Interstitial ordering on the hexagonal lattice of chains, with V₁, V₂, V₃, W₁ and W₂

The infinite hexagonal lattice of chains consists of the integer points (x, y, z), with metric R² = 3x² + 3xy + 3y² + 2z². Each site has an occupation n = 0 or 1, and H = Σ V nᵢnⱼ + Σ W nᵢnⱼnₖ, counting each pair once, with couplings labelled by symmetry class. The particles model guest atoms in the octahedral holes of an hcp metal, ignoring any lower symmetry of the host. W₁ acts on every image of the equilateral triangle (0,0,0), (1,0,0), (0,1,0) (2 per site). W₂ acts on every image of the right triangle (0,0,0), (1,0,0), (0,0,1) (12 per site).

class | R² | example | pairs per site
1 | 2 | (0,0,0) to (0,0,1) | 1
2 | 3 | (0,0,0) to (1,0,0) | 3
3 | 5 | (0,0,0) to (1,0,1) | 6

Bound the least energy per site E₀ at each filling θ from 0 to 1, for (V₁, V₂, V₃, W₁, W₂) = (8, 6, −2, 2, 1), (8, 8, 9, −4, 4), (10, 6, 2, 3, −1), (5, 1, 1, −1, 1) and (20, 13, 7, −3, 5).

With spatial averages θ = ⟨n⟩, P = ⟨nᵢnⱼ⟩ and T = ⟨nᵢnⱼnₖ⟩, the energy per site is E = V₁P₁ + 3V₂P₂ + 6V₃P₃ + 2W₁T₁ + 12W₂T₂. An inequality that holds in every state of a small cluster can be averaged over all the cluster's symmetry images. That makes it a linear constraint on these moments in any configuration, periodic or not. Below, a, b, c, … are the values on a cluster's sites, in order, and brackets give the classes of their pairs. Coexisting domains of two structures attain the chord between their points (θ, E). Kanamori's method proves a chord to be E₀ by writing E minus the chord as a sum of nonnegative terms.

For (8, 6, −2, 2, 1), E = 8P₁ + 18P₂ − 12P₃ + 4T₁ + 12T₂. A search of periodic cells suggests these structures, with moments (θ, P₁, P₂, P₃, T₁, T₂):
I: the empty lattice; (0, 0, 0, 0, 0, 0); E = 0
II: particles only where x − y − z ≡ 0 mod 3 (3-site cell); (1/3, 0, 0, 1/6, 0, 0); E = −2
III: particles only where y + z ≡ 0 mod 2 (2-site cell); (1/2, 0, 1/6, 1/3, 0, 0); E = −1
IV: vacancies only where x − y − z ≡ 0 mod 3 (3-site cell); (2/3, 1/3, 1/3, 1/2, 0, 1/6); E = 14/3
V: the full lattice; (1, 1, 1, 1, 1, 1); E = 30

On the triangle a (0,0,0), b (0,1,0), c (1,0,1) [ab in class 2; ac, bc in 3], the integer N = a+b−c has ⟨N⟩ = θ and ⟨N²⟩ = 3θ + 2P₂ − 4P₃, so N(N−1) ≥ 0 gives L₁ = θ + P₂ − 2P₃ ≥ 0.
Chord I–II is exact, as E + 6θ = 6L₁ + 8P₁ + 12P₂ + 4T₁ + 12T₂ ≥ 0.
On the equilateral triangle a (0,0,0), b (1,0,0), c (0,1,0) [all pairs in class 2; abc in T₁], L₂ = ⟨(1−a)(1−b)(1−c)⟩ = 1 − 3θ + 3P₂ − T₁ ≥ 0.
Chord II–III is exact, as E − (6θ − 4) = 6L₁ + 4L₂ + 8P₁ + 8T₁ + 12T₂ ≥ 0.
On (0,0,0), (0,0,1) [in class 1], L₃ = ⟨(1−a)(1−b)⟩ = 1 − 2θ + P₁ ≥ 0.
On (0,0,0), (1,0,0), (0,0,1) [ab in 2; bc in 3; abc in T₂], L₄ = ⟨b(1−a)(1−c)⟩ = θ − P₂ − P₃ + T₂ ≥ 0.
Chord III–IV is exact, as E − (34θ − 18) = 10L₂ + 8L₃ + 12L₄ + 14T₁ ≥ 0.
On the sites of L₂, ⟨a(1−b)(1−c) + b(1−a)(1−c) + c(1−a)(1−b)⟩ = 3θ − 6P₂ + 3T₁, so L₅ = θ − 2P₂ + T₁ ≥ 0.
Chord IV–V is exact, as E − (76θ − 46) = 38L₂ + 8L₃ + 12L₄ + 42L₅ ≥ 0.

So at chemical potential μ the ground state has θ = 1/3 for −6 < μ < 6, θ = 1/2 for 6 < μ < 34 and θ = 2/3 for 34 < μ < 76. A linear program at fixed θ also bounds E₀, starting from the range that the one-site moment leaves each term alone (Fréchet's inequalities). The table gives its bound at the θ of II, III and IV as larger clusters are admitted, and the worst gap there, relative to the 13/2 by which III beats a random arrangement with the same θ, which has E = 11/2.

θ | 1/3 | 1/2 | 2/3 | gap
each term alone (Fréchet) | −4 | −6 | 2/3 | 77%
plus L on ≤ 3 sites | −2 | −1 | 14/3 | 0

For (8, 8, 9, −4, 4), E = 8P₁ + 24P₂ + 54P₃ − 8T₁ + 48T₂. The candidates are:
I: θ = 0, E = 0
VI: particles only where 2x − 2y + 3z ≡ 0 mod 6 (6-site cell); (1/6, 0, 0, 0, 0, 0); E = 0
VII: particles only where x − y ≡ 0 mod 3 (3-site cell); (1/3, 1/3, 0, 0, 0, 0); E = 8/3
VIII: particles only where z ≡ 0 mod 2 (2-site cell); (1/2, 0, 1/2, 0, 1/2, 0); E = 8
IX: vacancies only where 2x − 2y + 3z ≡ 0, 2 mod 6 (6-site cell); (2/3, 1/3, 1/2, 1/3, 1/2, 1/6); E = 110/3
X: vacancies only where 2x − 2y + 3z ≡ 0 mod 6 (6-site cell); (5/6, 2/3, 2/3, 2/3, 1/2, 1/2); E = 232/3
V: θ = 1, E = 126

On the sites of L₂, ⟨ab(1−c) + ac(1−b) + bc(1−a)⟩ = 3P₂ − 3T₁, so L₆ = P₂ − T₁ ≥ 0.
Chord I–VI is exact, as E = 8L₆ + 8P₁ + 16P₂ + 54P₃ + 48T₂ ≥ 0.
On a (0,0,0), b (1,0,0), c (0,1,0), d (0,0,1), e (1,0,1), f (0,1,1) [ad, be, cf in 1; ab, ac, bc, de, df, ef in 2; ae, af, bd, bf, cd, ce in 3], N = a+b+c+d+e+f has ⟨N⟩ = 6θ and ⟨N²⟩ = 6θ + 6P₁ + 12P₂ + 12P₃, so (N−1)(N−2) ≥ 0 gives L₇ = 1 − 6θ + 3P₁ + 6P₂ + 6P₃ ≥ 0.
Chord VI–VII is exact, as E − (16θ − 8/3) = 8L₆ + (8/3)L₇ + 38P₃ + 48T₂ ≥ 0.
On the tetrahedron a (0,0,0), b (0,1,0), c (0,0,1), d (1,0,1) [ac in 1; ab, cd in 2; ad, bc, bd in 3], N = a+b+c+d has ⟨N⟩ = 4θ and ⟨N²⟩ = 4θ + 2P₁ + 4P₂ + 6P₃, so (N−1)(N−2) ≥ 0 gives L₈ = 1 − 4θ + P₁ + 2P₂ + 3P₃ ≥ 0.
Chord VII–VIII is exact, as E − (32θ − 8) = 8L₆ + 8L₈ + 30P₃ + 48T₂ ≥ 0.
On (0,0,0), (1,0,1) [in class 3], L₉ = ⟨(1−a)(1−b)⟩ = 1 − 2θ + P₃ ≥ 0.
On the sites of L₈, N = a+b+c+d has ⟨N⟩ = 4θ and ⟨N²⟩ = 4θ + 2P₁ + 4P₂ + 6P₃, so (N−2)(N−3) ≥ 0 gives L₁₀ = 3 − 8θ + P₁ + 2P₂ + 3P₃ ≥ 0.
On the rectangle a (0,0,0), b (1,0,0), c (0,0,1), d (1,0,1), add these lines, whose means follow the arrows:
  a + b + c + d → 4θ
  −2(ac + bd) → −4P₁
  −2(ab + cd) → −4P₂
  −2(ad + bc) → −4P₃
  3(abc + abd + acd + bcd) → 12T₂
Over 2⁴ states the least sum is 0, so L₁₁ = θ − P₁ − P₂ − P₃ + 3T₂ ≥ 0.
Chord VIII–IX is exact, as E − (172θ − 78) = 8L₃ + 8L₆ + 22L₉ + 16L₁₀ + 16L₁₁ ≥ 0.
On (0,0,0), (1,0,0), (0,0,1) [ac in 1; ab in 2; abc in T₂], L₁₂ = ⟨a(1−b)(1−c)⟩ = θ − P₁ − P₂ + T₂ ≥ 0.
On the sites of L₇, N = a+b+c+d+e+f has ⟨N⟩ = 6θ and ⟨N²⟩ = 6θ + 6P₁ + 12P₂ + 12P₃, so (N−4)(N−5) ≥ 0 gives L₁₃ = 10 − 24θ + 3P₁ + 6P₂ + 6P₃ ≥ 0.
Chord IX–X is exact, as E − (244θ − 126) = 8L₂ + 32L₃ + 6L₉ + 48L₁₂ + 8L₁₃ ≥ 0.
Chord X–V is exact, as E − (292θ − 166) = 56L₂ + 56L₃ + 48L₅ + 54L₉ + 48L₁₂ ≥ 0.
So θ = 1/6 for 0 < μ < 16, θ = 1/3 for 16 < μ < 32, θ = 1/2 for 32 < μ < 172, θ = 2/3 for 172 < μ < 244 and θ = 5/6 for 244 < μ < 292.

For (10, 6, 2, 3, −1), E = 10P₁ + 18P₂ + 12P₃ + 6T₁ − 12T₂. The candidates are:
I: θ = 0, E = 0
VI: θ = 1/6, E = 0
II: θ = 1/3, E = 2
III: θ = 1/2, E = 7
XI: vacancies only where x − y ≡ 0 mod 3 (3-site cell); (2/3, 2/3, 1/3, 1/3, 0, 1/3); E = 38/3
V: θ = 1, E = 34

On (0,0,0), (1,0,0), (0,0,1) [ab in class 2; abc in T₂], L₁₄ = ⟨ab(1−c)⟩ = P₂ − T₂ ≥ 0.
Chord I–VI is exact, as E = 12L₁₄ + 10P₁ + 6P₂ + 12P₃ + 6T₁ ≥ 0.
On the tetrahedron a (0,0,0), b (1,0,0), c (0,1,0), d (0,0,1) [ad in class 1; abc in T₁; abd, acd in T₂], L₁₅ = ⟨abc(1−d) + ad(1−b)(1−c)⟩ = P₁ + T₁ − 2T₂ ≥ 0.
Chord VI–II is exact, as E − (12θ − 2) = 2L₇ + 6L₁₄ + 3L₁₅ + P₁ + 3T₁ ≥ 0.
On the sites of L₁₁, add:
  −4(a + b + c + d) → −16θ
  4(ac + bd) → 8P₁
  4(ab + cd) → 8P₂
  4(ad + bc) → 8P₃
  −3(abc + abd + acd + bcd) → −12T₂
Over 2⁴ states the least sum is −4, so L₁₆ = 1 − 4θ + 2P₁ + 2P₂ + 2P₃ − 3T₂ ≥ 0.
On the sites of L₇, N = a+b+c+d+e+f has ⟨N⟩ = 6θ and ⟨N²⟩ = 6θ + 6P₁ + 12P₂ + 12P₃, so (N−2)(N−3) ≥ 0 gives L₁₇ = 1 − 4θ + P₁ + 2P₂ + 2P₃ ≥ 0.
Chord II–III is exact, as E − (30θ − 8) = 2L₂ + 4L₁₆ + 2L₁₇ + 8T₁ ≥ 0.
On a (0,0,0), b (1,0,0), c (0,1,0), d (0,0,1), e (1,0,1), add:
  −2c − 3(a + b + d + e) → −14θ
  2(ad + be) → 4P₁
  2(ab + de) + ac + bc → 6P₂
  2(ae + bd) + cd + ce → 6P₃
  −(abd + abe + ade + bde) → −4T₂
Over 2⁵ states the least sum is −4, so L₁₈ = 2 − 7θ + 2P₁ + 3P₂ + 3P₃ − 2T₂ ≥ 0.
Chord III–XI is exact, as E − (34θ − 10) = 2L₂ + 2L₁₅ + 4L₁₈ + 6T₁ ≥ 0.
On (0,0,0), (1,0,0), (0,0,1) [ac in 1; ab in 2; bc in 3; abc in T₂], L₁₉ = ⟨(1−a)(1−b)(1−c)⟩ = 1 − 3θ + P₁ + P₂ + P₃ − T₂ ≥ 0.
Chord XI–V is exact, as E − (64θ − 30) = 18L₂ + 22L₅ + 4L₉ + 2L₁₅ + 8L₁₉ ≥ 0.
So θ = 1/6 for 0 < μ < 12, θ = 1/3 for 12 < μ < 30, θ = 1/2 for 30 < μ < 34 and θ = 2/3 for 34 < μ < 64.

For (5, 1, 1, −1, 1), E = 5P₁ + 3P₂ + 6P₃ − 2T₁ + 12T₂. The candidates are:
I: θ = 0, E = 0
VI: θ = 1/6, E = 0
VIII: θ = 1/2, E = 1/2
IX: θ = 2/3, E = 37/6
X: θ = 5/6, E = 43/3
V: θ = 1, E = 24

Chord I–VI is exact, as E = 2L₆ + 5P₁ + P₂ + 6P₃ + 12T₂ ≥ 0.
On a (0,0,0), b (1,0,0), c (0,1,0), d (0,0,1), e (1,0,1), f (0,1,1), add:
  −3(a + b + c + d + e + f) → −18θ
  3(ad + be + cf) → 9P₁
  3(ab + ac + bc + de + df + ef) → 18P₂
  3(ae + af + bd + bf + cd + ce) → 18P₃
  −3(abc + def) → −6T₁
  −2(abd + abe + acd + acf + ade + adf + bce + bcf + bde + bef + cdf + cef) → −24T₂
Over 2⁶ states the least sum is −3, so L₂₀ = 1 − 6θ + 3P₁ + 6P₂ + 6P₃ − 2T₁ − 8T₂ ≥ 0.
Chord VI–VIII is exact, as E − ((3/2)θ − 1/4) = (3/2)L₆ + (1/4)L₂₀ + (17/4)P₁ + (9/2)P₃ + 14T₂ ≥ 0.
Chord VIII–IX is exact, as E − (34θ − 33/2) = (13/2)L₃ + 2L₆ + (5/2)L₉ + (5/2)L₁₀ + 4L₁₁ ≥ 0.
Chord IX–X is exact, as E − (49θ − 53/2) = 2L₂ + (19/2)L₃ + 3L₄ + 9L₁₂ + (3/2)L₁₃ ≥ 0.
Chord X–V is exact, as E − (58θ − 34) = 11L₂ + 17L₃ + 9L₅ + 6L₉ + 12L₁₂ ≥ 0.
So θ = 1/6 for 0 < μ < 3/2, θ = 1/2 for 3/2 < μ < 34, θ = 2/3 for 34 < μ < 49 and θ = 5/6 for 49 < μ < 58.

For (20, 13, 7, −3, 5), E = 20P₁ + 39P₂ + 42P₃ − 6T₁ + 60T₂. The candidates are:
I: θ = 0, E = 0
VI: θ = 1/6, E = 0
XII: particles only where 2x − 2y + 3z ≡ 0, 2 mod 6 (6-site cell); (1/3, 0, 1/6, 0, 0, 0); E = 13/2
VIII: θ = 1/2, E = 33/2
IX: θ = 2/3, E = 283/6
X: θ = 5/6, E = 283/3
V: θ = 1, E = 155

Chord I–VI is exact, as E = 6L₆ + 20P₁ + 33P₂ + 42P₃ + 60T₂ ≥ 0.
Chord VI–XII is exact, as E − (39θ − 13/2) = (7/2)L₇ + 3L₂₀ + (1/2)P₁ + 3P₃ + 84T₂ ≥ 0.
Chord XII–VIII is exact, as E − (60θ − 27/2) = (21/2)L₁₇ + 3L₂₀ + (1/2)P₁ + 3P₃ + 84T₂ ≥ 0.
On the tetrahedron a (0,0,0), b (1,0,0), c (0,1,0), d (0,0,1) [ad in 1; ab, ac, bc in 2; bd, cd in 3; abc in T₁; abd, acd in T₂], L₂₁ = ⟨bcd(1−a) + (1−a)(1−b)(1−c)(1−d)⟩ = 1 − 4θ + P₁ + 3P₂ + 2P₃ − T₁ − 2T₂ ≥ 0.
Chord VIII–IX is exact, as E − (184θ − 151/2) = 2L₃ + 9L₁₀ + (75/2)L₁₁ + (81/2)L₁₉ + 6L₂₁ ≥ 0.
Chord IX–X is exact, as E − (283θ − 283/2) = 6L₂ + (1/2)L₃ + 39L₄ + 21L₁₂ + (27/2)L₁₃ ≥ 0.
Chord X–V is exact, as E − (364θ − 209) = 87L₂ + 80L₃ + 81L₅ + 42L₉ + 60L₁₂ ≥ 0.
So θ = 1/6 for 0 < μ < 39, θ = 1/3 for 39 < μ < 60, θ = 1/2 for 60 < μ < 184, θ = 2/3 for 184 < μ < 283 and θ = 5/6 for 283 < μ < 364.

The searches whose results were kept took 2 s.